Lower bounds from smaller clusters, for a biexciton with hole masses 1.5 and 1 and electron masses 2 and 1.5 in a plane

Four point charges move in a continuous plane, with H = Σ pᵢ²/2mᵢ + Σᵢ<ⱼ qᵢqⱼ/rᵢⱼ and ħ = 1. Particles 1 to 4 have charges −1, +1, −1, +1 and masses 2, 1.5, 1.5, 1. E is the bottom of the spectrum, at zero total momentum. Labels such as 12 name groups of particles. Bound E by splitting H.

Bounds are rounded outwards (lower ones down, upper ones up), with each ν in the sums over pairs rounded down. Gaps, and percentages of them, come from the printed numbers.

If H is split into pieces, E is at least the sum of their ground energies. An attraction −g/r with kinetic energy νk²/2, where the momentum k is conjugate to the separation, has the ground energy −2g²/ν. An isolated pair has ν = 1/mᵢ + 1/mⱼ:
attracting pairs | g | ν | energy alone
12 | 1 | 7/6 | −12/7
14 | 1 | 1.5 | −4/3
23 | 1 | 4/3 | −1.5
34 | 1 | 5/3 | −1.2

Drop the repulsions (13, 24) and divide each particle's kinetic energy equally among its attractions. Rounded down, the pairs get ν₁₂ = 7/12; ν₁₄ = 0.75; ν₂₃ = 2/3; ν₃₄ = 5/6, so E ≥ −2[1/(7/12) + 1/0.75 + 1/(2/3) + 1/(5/6)] ≥ −11.496. Better, particle 1 gives 0.65 to 12 and 0.35 to 14; 2 gives 0.58 to 12 and 0.42 to 23; 3 gives 0.64 to 23 and 0.36 to 34; 4 gives 0.53 to 14 and 0.47 to 34. Then ν₁₂ = 0.7116; ν₁₄ = 0.705; ν₂₃ = 0.7066; ν₃₄ = 0.71, and E ≥ −2[1/0.7116 + 1/0.705 + 1/0.7066 + 1/0.71] ≥ −11.295.

At zero total momentum p₁ can be eliminated, and any combination Σcₙpₙ with cⱼ − cᵢ = 1 (and c₁ = 0) is conjugate to the separation of i and j. A semidefinite program picks
k₁₂ = p₂ + 0.568p₃ + 0.372p₄, ν₁₂ = 0.922
k₁₄ = 0.284p₂ + 0.444p₃ + p₄, ν₁₄ = 1.056
k₂₃ = −0.373p₂ + 0.627p₃ + 0.181p₄, ν₂₃ = 0.992
k₃₄ = −0.136p₂ − 0.494p₃ + 0.506p₄, ν₃₄ = 1.107
To three decimals, Σνk² is 1.166p₂² + 1.166p₃² + 1.5p₄² + 0.998p₂·p₃ + 0.999p₂·p₄ + 0.999p₃·p₄, and twice the kinetic energy is 1.167p₂² + 1.167p₃² + 1.5p₄² + p₂·p₃ + p₂·p₄ + p₃·p₄. Unrounded, the latter minus the former is positive semidefinite. So E ≥ −2[1/0.922 + 1/1.056 + 1/0.992 + 1/1.107] ≥ −7.886.

A triple can also keep part of a repulsion. Each takes a positive part of the kinetic form, which fixes its three ν (rounded here, with their shares of the isolated values; the rest of each is spent in triples that lack that pair). Its energy is at least inf (hφ)/φ for its Hamiltonian h and any φ > 0 (Barta). Here log φ is a polynomial of 255 terms in compactified distances, and Bernstein expansions verify the infimum. With optimized shares:
124: potential −0.44/r₁₂ − 0.59/r₁₄ + 0.58/r₂₄, with ν₁₂ = 0.4808 (41%), ν₁₄ = 0.7559 (50%), ν₂₄ = 0.1971 (12%). Its pair 14 alone would have −0.9210, and the triple is above −0.9658.
123: potential −0.56/r₁₂ − 0.66/r₂₃ + 0.63/r₁₃, with ν₁₂ = 0.6527 (56%), ν₂₃ = 0.8323 (62%), ν₁₃ = 0.1787 (15%). Its pair 23 alone would have −1.047, and the triple is above −1.2154, by a smaller φ of 107 terms.
234: potential −0.34/r₂₃ − 0.51/r₃₄ + 0.42/r₂₄, with ν₂₃ = 0.4402 (33%), ν₃₄ = 0.7412 (44%), ν₂₄ = 0.1410 (8.5%). Its pair 34 alone would have −0.7018, and the triple is above −0.7668, by a smaller φ of 107 terms.
134: potential −0.41/r₁₄ − 0.49/r₃₄ + 0.37/r₁₃, with ν₁₄ = 0.6403 (43%), ν₃₄ = 0.7864 (47%), ν₁₃ = 0.0916 (7.9%). Its pair 34 alone would have −0.6106, and the triple is above −0.8032, by a smaller φ of 107 terms.
So E ≥ −0.9658 − 1.2154 − 0.7668 − 0.8032 ≥ −3.752.

From above, 200 correlated Gaussians give E ≤ −3.157, in ball arithmetic. Relative to that energy:
pieces | E ≥ | gap | seconds
pairs, equal shares | −11.496 | 264% | –
pairs, tuned shares | −11.295 | 258% | –
pairs, mixed momenta | −7.886 | 150% | 0.04
triples | −3.752 | 19% | 290
Thus −3.752 ≤ E ≤ −3.157, from the row for triples. Triples close 87% of the gap that pairs leave.

The rest is uncertified. The triples' own trial energies add up to −3.654, so up to about 16% of their gap comes from bounding them, and the rest from the splitting. With the repulsions dropped, the best triples would give about −7.57. In the Gaussian state the repulsion is 1.24 (13) and 1.22 (24), or 52% of the pairs' gap of 4.729. Each triple's mean in that state exceeds its bound. The last column is the loss, relative to |E|, of the best splitting without that triple and its copies.
triple | mean | excess, over all copies | loss without it
124 | −0.8069 | 0.1589 | 11%
123 | −1.0635 | 0.1519 | 16%
234 | −0.6146 | 0.1522 | 7.6%
134 | −0.6728 | 0.1304 | 7.4%

The relaxations' optimal ⟨1/r⟩, beside the Gaussian state's:
pairs | coupling | pairs' optimum | triples' optimum | Gaussians
12 | −1 | 4.34 | 2.7 | 2.65
13 | +1 | dropped | 1.1 | 1.24
14 | −1 | 3.79 | 2.2 | 1.98
23 | −1 | 4.03 | 2.4 | 2.17
24 | +1 | dropped | 1.0 | 1.22
34 | −1 | 3.61 | 2.1 | 1.97